Temple and Lehmann bounds for a sum of two powers in the s wave

In the continuum in three dimensions, H = −∇² + V(r) (ħ = 1, mass ½), with V(r) = r − 1/r. Bound the lowest level E with ℓ = 0, using N-term polynomials in r times r e^(−r) or in r² times r e^(−0.4r²) as reduced radial functions. Errors are relative to the kinetic energy.

Bounds are rounded outwards (lower ones down, upper ones up), and Temple's parameter ρ is rounded down. Errors and the gap come from the printed numbers.

Temple's bound, E ≥ ⟨H⟩ − σ²/(ρ − ⟨H⟩) with σ² = ⟨H²⟩ − ⟨H⟩², follows from (H − E)(H − ρ) ≥ 0. It needs a ρ above ⟨H⟩ and no higher than the rest of this sector's spectrum. Interval arithmetic shows V ≥ 4.321 − 0.030784/sinh²(0.4r) − 5.379584 sech²(0.4r). That Pöschl–Teller potential, a constant plus α²s(s − 1)/sinh²(αr) − α²b(b + 1) sech²(αr) with α = 0.4, s = 0.74 and b = 5.32, adds −α²(b − s − 2n)² to that constant for n nodes. It therefore has its second level at 4.321 − (0.4·2.58)² ≈ 3.256, so take ρ = 3.2. For reference, node counting gives 1.3978756 < E < 1.3978757, with a kinetic energy near 1.17. The tables give the N-term Ritz upper bound, that state's variance and Temple bound, and Lehmann's lower bound. Brackets give errors from the middle of the node count's interval.

For u = r e^(−r), Hu/u = 1/r − 1 + r. ⟨1/r⟩ = 1 and ⟨r⟩ = 3/2 = 1.5, so ⟨H⟩ ≈ 1.50000. The square is 1/r² − 2/r + 3 − 2r + r², so ⟨H²⟩ ≈ 2.0000 − 2.0000 + 3.0000 − 3.0000 + 3.0000 ≈ 3.0000 and σ² ≈ 0.7500. Temple subtracts 0.7500/1.700 ≈ 0.4412.
With u normalized and ru added, the matrices of 1, H and H² are S ≈ [[1, 1.5], [1.5, 3]], H ≈ [[1.5, 2.5], [2.5, 7]] and G ≈ [[3, 4], [4, 22.5]]. From the unrounded entries, Ritz's equation is λ² − 5.33333λ + 5.66667 ≈ 0. Lehmann's bound, the best Temple bound in the span, is the root below ρ of det(G − ρH − λ(H − ρS)), here λ² − 15.9655λ + 18.5977 ≈ 0.
N | Ritz | its σ² | its Temple bound | Lehmann
1 | 1.50 (8.7%) | 0.750 | 1.05 (30%) | 1.05 (30%)
2 | 1.465 (5.7%) | 1.29 | 0.72 (58%) | 1.26 (12%)
3 | 1.426 (2.4%) | 0.340 | 1.23 (14%) | 1.378 (1.7%)
4 | 1.40072 (0.24%) | 0.0192 | 1.3900 (0.67%) | 1.3935 (0.37%)
6 | 1.39845 (0.049%) | 0.0257 | 1.384 (1.2%) | 1.3954 (0.21%)
8 | 1.397895 (0.0017%) | 0.000215 | 1.39777 (0.0090%) | 1.397793 (0.0071%)
At N = 8 (70 ms), the Ritz state's innermost 1% of probability carries 8% of σ², and its outermost 1% carries 73%. The node count's ρ = 3.47 would take Lehmann's bound to 1.397841 (0.0030%).

For u = r e^(−0.4r²), Hu/u = −1/r + 2.4 + r − 0.64r². ⟨1/r⟩ = 0.8√5/√π ≈ 1.009253, ⟨r⟩ = √5/√π ≈ 1.261566 and ⟨r²⟩ = 15/8 = 1.875, so ⟨H⟩ ≈ 1.452313. The square is 1/r² − 4.8/r + 3.76 + 6.08r − 2.072r² − 1.28r³ + 0.4096r⁴, so ⟨H²⟩ ≈ 1.60000000 − 4.84441444 + 3.76000000 + 7.67032287 − 3.88500000 − 4.03701204 + 2.40000000 ≈ 2.663896 and σ² ≈ 0.55468. Temple subtracts 0.55468/1.7477 ≈ 0.3174.
Adding r²u gives S ≈ [[1, 1.875], [1.875, 5.85938]], H ≈ [[1.45231, 2.64235], [2.64235, 13.8295]] and G ≈ [[2.6639, 4.13251], [4.13251, 43.7307]]. From the unrounded entries, Ritz's equation is λ² − 5.30362λ + 5.59052 ≈ 0. Lehmann's is λ² − 6.86342λ + 6.59958 ≈ 0.
N | Ritz | its σ² | its Temple bound | Lehmann
1 | 1.453 (4.7%) | 0.555 | 1.13 (23%) | 1.13 (23%)
2 | 1.452 (4.6%) | 0.540 | 1.14 (22%) | 1.15 (21%)
3 | 1.414 (1.4%) | 0.398 | 1.19 (18%) | 1.24 (13%)
4 | 1.412 (1.2%) | 0.386 | 1.19 (18%) | 1.25 (13%)
6 | 1.4050 (0.61%) | 0.331 | 1.22 (15%) | 1.27 (11%)
8 | 1.4025 (0.40%) | 0.297 | 1.23 (14%) | 1.28 (10%)
At N = 8 (90 ms), the Ritz state's innermost 1% of probability carries 83% of σ², and its outermost 1% carries 1%.

With ρ = 3.2, the tables give at best 1.397793 ≤ E ≤ 1.397895, a gap of 0.0087%.